4 to 23 fermions held together by a linear potential in two dimensions

N identical fermions move in the two-dimensional continuum at zero total momentum, with H = Σpᵢ²/2m + Σv(rᵢⱼ) over all pairs and v(r) = r. Units are ħ = m = 1. They have two spin states. Bound the bottom E of the spectrum when these hold 2 + 2, 4 + 3, 7 + 7 or 12 + 11 particles.

Bounds are rounded outwards (lower ones down, upper ones up), with each boson energy in the summary rounded up. Gaps come from the printed numbers.

Pairs. At zero total momentum H is the sum over pairs of ap² + v with a = 2/N (Hall–Post), so an even pair is above that operator's lowest even level, and an odd pair above its lowest odd one. Even pairs outnumber odd ones by at most Σ(column − row) over the Young diagram whose columns are the spin populations.
Stars. H is also half the sum, over each choice of a central particle, of the others moving independently around it in ap² + v with a = 1/(N − 1) (Lévy-Leblond). They must fill its levels by Pauli's rule. Let Fₙ be the sum of the lowest n states; labels such as 1p count the levels within a partial wave. A spin state with n particles then contributes [(N − n)Fₙ + nFₙ₋₁]/2.
Upper bounds come from determinants of oscillator orbitals, the lowest being exp(−r²/2s), filled in the order x, y, xx, xy, …. With Q quanta, their internal kinetic energy is (Q + (N − 1))/2s, and their potential energy is a sum of Talmi integrals Iₖ, the means of v in the densities r²ᵏ exp(−r²/2s). As v is concave in r², any tangent α + λr² lies above it, and that solvable problem bounds E from the same side (envelope theory).

N = 2 + 2. At a = 1/2 the even and odd levels are at least 1.378 and 2.279. The diagram gives 0, so at least 3 of the 6 pairs are odd, and E ≥ 3 × 1.378 + 3 × 2.279 ≥ 10.97. At a = 1/3 the lowest states are at or above 1.204 (1s) and 1.991 (1p ×2), so E ≥ 2 F₂ + 2 F₁ = 2 × 3.195 + 2 × 1.204 ≥ 8.79. The determinant has Q = 2 and ⟨H⟩ = 2.5/s + (11/4)I₀ + (5/2)I₁ + (3/4)I₂. At s = 0.634, I₀, I₁, … ≈ 0.9979, 1.497, 1.871, so ⟨H⟩ ≈ 3.943 + 7.890 and E ≤ 11.84. The tangent at r = 1.4 has α ≈ 0.7000 and λ ≈ 0.3571, so E ≤ 6α + 5√(8λ) ≤ 12.66.

N = 4 + 3. At a = 2/7 the even and odd levels are at least 1.144 and 1.891. The diagram gives −6, so on average at least 13.5 of the 21 pairs are odd, and E ≥ 7.5 × 1.144 + 13.5 × 1.891 ≥ 34.10. At a = 1/6 the lowest states are at or above 0.956 (1s), 1.580 (1p ×2) and 2.019 (2s), so E ≥ 1.5 F₄ + 4 F₃ + 1.5 F₂ = 1.5 × 6.135 + 4 × 4.116 + 1.5 × 2.536 ≥ 29.47. The determinant has Q = 6 and ⟨H⟩ = 6/s + 6I₀ + (99/8)I₁ − (3/4)I₂ + (27/8)I₃. At s = 0.462, I₀, I₁, … ≈ 0.8519, 1.278, 1.597, 1.863, so ⟨H⟩ ≈ 12.99 + 26.02 and E ≤ 39.01. The tangent at r = 1.32 has α ≈ 0.6600 and λ ≈ 0.3788, so E ≤ 21α + 12√(14λ) ≤ 41.50.

N = 7 + 7. At a = 1/7 the even and odd levels are at least 0.908 and 1.501. The diagram gives −35, so at least 63 of the 91 pairs are odd, and E ≥ 28 × 0.908 + 63 × 1.501 ≥ 119.9. At a = 1/13 the lowest states are at or above 0.738 (1s), 1.221 (1p ×2), 1.560 (2s), 1.623 (1d ×2) and 1.910 (2p ×2), so E ≥ 7 F₇ + 7 F₆ = 7 × 9.896 + 7 × 7.986 ≥ 125.1. The determinant has Q = 22 and ⟨H⟩ ≈ 17.5/s + 191.87 √s. At s = 0.322, ⟨H⟩ ≈ 54.35 + 108.88 and E ≤ 163.3. The tangent at r = 1.27 has α ≈ 0.6350 and λ ≈ 0.3937, so E ≤ 91α + 35√(28λ) ≤ 174.0.

N = 12 + 11. At a = 2/23 the even and odd levels are at least 0.769 and 1.272. The diagram gives −110, so on average at least 181.5 of the 253 pairs are odd, and E ≥ 71.5 × 0.769 + 181.5 × 1.272 ≥ 285.8. At a = 1/22 the lowest states are at or above 0.619 (1s), 1.025 (1p ×2), 1.309 (2s), 1.362 (1d ×2), 1.603 (2p ×2), 1.662 (1f ×2), 1.844 (3s) and 1.878 (2d ×2), so E ≥ 5.5 F₁₂ + 12 F₁₁ + 5.5 F₁₀ = 5.5 × 16.954 + 12 × 15.076 + 5.5 × 13.232 ≥ 346.9. The determinant has Q = 52 and ⟨H⟩ ≈ 37/s + 595.4 √s. At s = 0.249, ⟨H⟩ ≈ 148.6 + 297.1 and E ≤ 445.7. The tangent at r = 1.25 has α ≈ 0.6250 and λ ≈ 0.4000, so E ≤ 253α + 74√(46λ) ≤ 475.6.

Summary. The first bound puts every pair in the even level. The gap is between the best lower bound and the upper one, relative to the trial state's kinetic energy.
N | no Pauli rule | parity | stars | upper bound | gap
2 + 2 | 8.26 | 10.97 | 8.79 | 11.84 | 22% (parity)
4 + 3 | 24.02 | 34.10 | 29.47 | 39.01 | 38% (parity)
7 + 7 | 82.6 | 119.9 | 125.1 | 163.3 | 70% (stars)
12 + 11 | 194.5 | 285.8 | 346.9 | 445.7 | 66% (stars)
Subtracting the energy of a Gaussian state of as many bosons proves that antisymmetry costs at least 10.97 − 8.31 = 2.66 for N = 4, 34.10 − 24.12 = 9.98 for N = 7, 125.1 − 83.0 = 42.1 for N = 14 and 346.9 − 195.5 = 151.4 for N = 23.